Lehmann's bounds on two ¹Σ⁺ levels of BeLi⁵⁺ at R = 2 bohr

Two electrons move in the continuum around fixed nuclei: Be and Li are a distance R apart, where R = 2. In atomic units Ĥ = h₁ + h₂ + 1/r₁₂, with h = −∇²/2 − 4/r_Be − 3/r_Li. Energies omit the nuclear repulsion, 12/2 = 6. The point group is C∞v, of whose rotations about the z axis only multiples of 45° are used to sort the states. In the sector ¹Σ⁺ (totally symmetric), the levels are E₀ ≤ E₁ ≤ …, with each multiplet counted once. Enclose the lowest few together.

Energy bounds are rounded outwards (lower ones and ρ down, upper ones up), and certified gaps are rounded up. The height above E₀ and its percentage come from the printed bounds.

The states of h below −1.1 are counted by the eigenvalues above 1 of its Birman–Schwinger kernel. Expanding that in 1300 Sturmians, with a bound on the rest, shows that eigenvalue number 32 is at most 0.978, so there are only 31: 11×σ + 6×π + 3×δ + φ. Gaussian orbitals |i⟩ approximate those, and 4×σ + 2×π more allow for correlation. Bounds on their residuals prove h ≥ Σ eᵢ|i⟩⟨i| − 1.1(1 − P), where P projects on all 39. These are the main ones used below, with their radius about the centre of charge, their mean inverse distance from each kind of centre (which shows where they sit) and their e:

orbital | √⟨r²⟩ | ⟨1/r_Be⟩ | ⟨1/r_Li⟩ | e
1σ | 0.948 | 4.00 | 0.50 | −9.512
2σ | 1.23 | 0.52 | 2.96 | −6.531
3σ | 1.11 | 1.06 | 0.94 | −3.811
4σ | 1.9 | 1.05 | 0.39 | −3.103
5σ | 2.3 | 0.42 | 0.83 | −2.509
6σ | 2.0 | 0.66 | 0.70 | −1.909

Without repulsion a configuration has its bare energy, the sum of its e. A state with an electron outside P is only known to lie above −9.512 − 1.1 = −10.612, a ceiling on every bound from these orbitals. Bazley's projection restores part of the repulsion: by Cauchy–Schwarz, 1/r₁₂ is at least the operator that is (Q r₁₂ Q)⁻¹ on a set Q of configurations and 0 elsewhere, so that replacement lowers every level.

Alone in Q, a configuration is lifted by 1/⟨r₁₂⟩, which is less than its true ⟨1/r₁₂⟩, while the others stay at their bare energies. The lowest few are:

sector | configuration | bare | ⟨r₁₂⟩ | bare + 1/⟨r₁₂⟩ | ⟨1/r₁₂⟩
¹Σ⁺ | (1σ)² | −9.512 − 9.512 = −19.024 | 0.5482 | −17.20 | 2.50
¹Σ⁺ | 1σ 2σ | −9.512 − 6.531 = −16.043 | 2.012 | −15.55 | 0.529
¹Σ⁺ | 1σ 3σ | −9.512 − 3.811 = −13.323 | 1.317 | −12.56 | 1.06
¹Σ⁺ | (2σ)² | −6.531 − 6.531 = −13.062 | 0.7441 | −11.72 | 1.85
¹Σ⁺ | 1σ 4σ | −9.512 − 3.103 = −12.615 | 1.375 | −11.89 | 1.02
¹Σ⁺ | 1σ 5σ | −9.512 − 2.509 = −12.021 | 2.799 | −11.66 | 0.413
¹Σ⁺ | 1σ 6σ | −9.512 − 1.909 = −11.421 | 2.100 | −10.94 | 0.666

That projection supplies a ρ ≤ Eₙ. Take the lowest n Ritz functions ψ of K correlated Gaussians, with upper bounds λ and residuals r = (Ĥ − λ)ψ. If their matrix of (Ĥ − x)(Ĥ − ρ) has k negative eigenvalues, then at least k levels lie between x and ρ, so Eₙ₋ₖ > x. That is Lehmann's bound. Even with half its kinetic energy, h is certified to stay above −19.7. So with T the electrons' kinetic energy and any s > 0, Ĥ + c ≥ (T + s)/2 for c = 39.4 + s/2. Dividing the product by Ĥ + c gives a weighted bound, in which (ρ + c)μ takes the place of ‖r‖² when x is near λ, for a certified μ ≥ 2⟨r|(T + s)⁻¹|r⟩. For comparison, "one by one" estimates the gap from applying that to single functions from the top down, each taking as its ρ the better of the result for the level above and Bazley's bound on it.

¹Σ⁺ has 15·16/2 (σ⊗σ) + 8·9/2 (π⊗π) + 3·4/2 (δ⊗δ) + 1·2/2 (φ⊗φ) = 163 configurations. With Q made from the lowest orbitals:

orbitals | size of Q | E₀ ≥ | E₁ ≥ | E₂ ≥
1 | 1 | −17.200 | −16.043 | −13.323
2 | 3 | −17.198 | −15.544 | −13.323
3 | 6 | −17.170 | −15.534 | −12.615
5 | 7 | −17.167 | −15.534 | −12.615
8 | 13 | −17.135 | −15.532 | −12.521
12 | 25 | −17.128 | −15.529 | −12.497
18 | 47 | −17.113 | −15.528 | −12.482
31 | 94 | −17.105 | −15.527 | −12.470
36 | 121 | −17.024 | −15.524 | −12.465
39 | 163 | −16.901 | −15.520 | −12.404

Take n = 2, ρ = −12.404, s = 10 and c = 44.4. In brackets is each Ritz value's gap to its weighted lower bound, with both rounded outwards:

K | λ₀ | λ₁ | seconds
8 | −16.541 (1.871) | −15.360 (2.652) | 0.1
16 | −16.659 (0.301) | −15.478 (0.634) | 0.3
32 | −16.674 (0.034) | −15.504 (0.073) | 0.6
64 | −16.6760 (0.0029) | −15.5074 (0.0056) | 1.6
128 | −16.67614 (0.00022) | −15.50763 (0.00034) | 5.7
256 | −16.676150 (0.000022) | −15.507643 (0.000055) | 21

At K = 256, the certified gaps compare with the estimates from the matrix's diagonal alone:

level | ‖r‖²/(ρ − λ) | unweighted gap | μ(ρ + c)/(ρ − λ) | weighted gap | one by one
E₀ | 1.24/4.272150 ≈ 0.29 | 0.29 | 2.79×10⁻⁶·31.996/4.272150 ≈ 2.1×10⁻⁵ | 0.000022 | 6.9×10⁻⁵
E₁ | 1.15/3.103643 ≈ 0.37 | 0.38 | 5.18×10⁻⁶·31.996/3.103643 ≈ 5.3×10⁻⁵ | 0.000055 | 5.3×10⁻⁵

level | leading configurations (uncertified) | best enclosure | height above E₀
E₀ | (1σ)² 97% | [−16.676172, −16.676150] | —
E₁ | 1σ 2σ 99% | [−15.507698, −15.507643] | [1.168452, 1.168529] (±0.0033%)